Weighted clusters for the spin-1/2 ring-exchange model on a bond-depleted face-centred cubic lattice, J = (0.5, 1, 0.5), K = 0.1

Spins 1/2 sit on an infinite face-centred cubic lattice with 1/4 of its bonds removed. Its 3D cell has four sites (A, B1 to B3), and B1(1,−1,0) is B1 shifted by (1,−1,0) cells. Each cell's 18 bonds form three symmetry classes:
class 1, J₁ = 0.5: A–B1, A–B1(1,−1,0), A–B2, A–B2(0,−1,−1), A–B3, A–B3(1,0,−1) (making separate nets)
class 2, J₂ = 1: A–B1(1,0,0), A–B1(0,−1,0), A–B2(0,−1,0), A–B2(0,0,−1), A–B3(1,0,0), A–B3(0,0,−1) (making sheets)
class 3, J₃ = 0.5: B1–B2, B1–B2(−1,0,−1), B1–B3, B1–B3(0,1,−1), B2–B3, B2–B3(1,1,0) (making sheets)
H = Σ J Sᵢ·Sⱼ + K Σ R counts each bond once, with K = 0.1 and ħ = 1. Each cell has a term R on the rings A–B1–A(0,1,0)–B1(1,0,0), A–B1(1,−1,0)–A(1,0,0)–B1(1,0,0), A–B2(0,−1,0)–A(0,0,1)–B2, A–B2(0,0,−1)–A(0,1,0)–B2, A–B3–A(0,0,1)–B3(1,0,0) and A–B3(1,0,−1)–A(1,0,0)–B3(1,0,0). It is the cyclic permutation of the four spins plus its inverse. Bound the ground-state energy per site, e.

Bounds are rounded outwards (lower ones down, upper ones up). Gaps and percentages come from the printed numbers.

Let c₁, c₂, c₃ be the means of ⟨S·S⟩ over each class and r that of ⟨R⟩ over the rings. Then e = 0.75 c₁ + 1.5 c₂ + 0.75 c₃ + 0.15 r. One bond has S·S = −3/4, 1/4 at total spin 0, 1, with levels −0.375, 0.125 in classes 1 and 3; −0.75, 0.25 in class 2. R lies between −2 and 2. Term by term, e ≥ −3 × 0.375 − (3/2) × 0.75 − (3/2) × 0.2 = −2.5500.

Any state bounds e from above. These repeat a unit along the given cell vectors, perhaps with commuting or disjoint gates on top, so that interval arithmetic can evaluate them on the infinite lattice.
optimized unit | repeated by | e ≤
twelve unentangled spins | (1,0,0) (0,2,−1) (0,1,1) | −0.3788
one 12-site cluster | (1,0,0) (0,2,−1) (0,1,1) | −0.4368
one 12-site cluster joined by two 4-site gates | (1,0,0) (0,2,−1) (0,1,1) | −0.4592

For Anderson's cluster bound, spread one cell's total couplings, 3 for c₁, 6 for c₂, 3 for c₃ and 0.6 for r, over the matching terms in a cluster, to make an operator W. Averaged over its symmetry copies, ⟨W⟩ = 4e in the ground state, so e ≥ λ/4 for its lowest eigenvalue λ. The weights can be tuned, and other terms added with weights that cancel over equivalent places, since neither changes that average. These are four of 34 clusters tried with tuned weights, each the best trade-off of bound and simplicity in its size range, except IV, picked as a weaker contrast:
I, a triangle with five of its 18 neighbours: B1, B2, A(0,1,0), B3(0,1,0), B3(1,1,0), B3(0,1,−1), A(−1,1,0), A(0,1,1)
II, a tetrahedron with six of its 21 neighbours: A, B1, B2, B3, A(−1,0,0), A(0,1,0), B2(0,0,−1), B3(0,0,−1), B1(1,0,0), B1(0,−1,0)
III, a tetrahedron with nine of its 21 neighbours: A, B1, B2, B3, A(−1,0,0), A(0,1,0), A(0,0,1), B1(1,0,0), B1(0,−1,0), B2(0,−1,0), B2(0,0,−1), B3(1,0,0), B3(0,0,−1)
IV, B1 with its eight neighbours and four further sites: B1, A(−1,0,0), A(0,1,0), A, A(−1,1,0), B2, B3, B2(−1,0,−1), B3(0,1,−1), B2(−1,0,0), B2(0,0,−1), B3(0,1,0), B3(0,0,−1)

The table has certified lower bounds on e, with the number of free weights in brackets. The gap is from a row's best bound to the best trial state's energy, relative to 0.4967, that state's depth below the infinite-temperature energy 0.0375.
cluster | sites | bonds by class | equal weights | tuned weights | added pair terms | added four-site terms | gap | seconds
I | 8 | 5+6+3 | −0.9650 | −0.8335 (5) | none free | −0.8319 (7) | 75% | 0.2
II | 10 | 7+8+6 | −0.8533 | −0.7079 (10) | −0.7018 (13) | −0.6744 (70) | 43% | 2
III | 13 | 9+12+9 | −0.7652 | −0.6219 (4) | none free | −0.6164 (20) | 32% | 3
IV | 13 | 10+10+8 | −0.8252 | −0.7473 (6) | −0.7465 (8) | not run | 58% | 1
On III, tuned weights close 47% of the gap from −0.7652, added pair terms none and added four-site terms 1.8%. The 10 sites of II beat the 13 of IV by 0.0721.

Number the sites of III from 1 to 13. Each row's terms share its weight evenly.
for | terms | equal weight | mean in a ground state of that W | tuned weight
c₁ | 1–2, 1–3, 1–4 | 1 | −0.194 | 3
c₁ | 5–9, 5–13, 6–8, 6–11, 7–10, 7–12 | 2 | −0.170 | 0
c₂ | 1–8, 1–9, 1–10, 1–11, 1–12, 1–13 | 3 | −0.105 | 5.72
c₂ | 2–5, 2–6, 3–6, 3–7, 4–5, 4–7 | 3 | −0.345 | 0.28
c₃ | 2–3, 2–4, 3–4 | 1 | 0.039 | 1.53
c₃ | 8–11, 9–13, 10–12 | 1 | −0.293 | 0.67
c₃ | 8–12, 9–10, 11–13 | 1 | −0.375 | 0.8
r | 1–2–6–8, 1–4–7–12, 1–10–7–3, 1–11–6–3, 5–9–1–2, 5–13–1–4 | 0.6 | −0.913 | 0.6
Equal weights let c₂ be −0.345 on 2–5 but −0.105 on the equivalent 1–8. Tuning gives these two terms the weights 0.047 and 0.95, and both means become −0.162 in a mixture of the tuned W's lowest states. For total Sᶻ = 1/2, 3/2, 5/2, 7/2, 9/2, W's lowest levels are −2.4874, −2.4871, −2.4713, −2.3988, −2.3022, and no other sector goes below the least of them. With these rounded weights, interval Cholesky factorization proves W ≥ −2.4875, so e ≥ −0.6219.

The best lower bound is the table's entry for III with added four-site terms, whose certificate isn't printed. So −0.6164 ≤ e ≤ −0.4592, which is 0.0804 to 0.2376 below the unentangled state's −0.3788. Diagonalizing 16 sites with periods (1,1,1) (1,1,−1) (1,−1,1) gives an uncertified −0.5010.
uncertified mean | optimum of cluster III | best trial state | difference × coefficient in e
c₁ | −0.1538 | −0.1575 | −0.0028
c₂ | −0.1554 | −0.2753 | −0.1799
c₃ | −0.2111 | 0.0952 | 0.2297
r | −0.7304 | 0.0025 | 0.1099
The last column adds up to 0.1569, which differs from cluster III's gap of 0.1572 owing to rounding.

Retuning cluster III, without added terms, at other values of K gives these bounds, beside its uncertified means:
K | e ≥ | c₁ | c₂ | c₃ | r
−0.5 | −1.3026 | −0.16 | −0.11 | −0.20 | 1.16
−0.3 | −0.9601 | −0.16 | −0.11 | −0.22 | 1.12
−0.1 | −0.6450 | −0.16 | −0.14 | −0.24 | 0.93
0.3 | −0.8956 | −0.15 | −0.13 | −0.18 | −1.01
0.5 | −1.2095 | −0.14 | −0.12 | −0.16 | −1.07
0.9 | −1.8671 | −0.14 | −0.10 | −0.14 | −1.11
Used as a trial state at another K, the original ground state has energy e + (1.5 r)(K − 0.1), which can't be below that row's bound. Since e ≤ −0.4592, K = 0.9 gives r ≥ (−1.8671 + 0.4592)/1.2 ≥ −1.174 and K = −0.1 gives r ≤ (−0.6450 + 0.4592)/(−0.3) ≤ 0.620.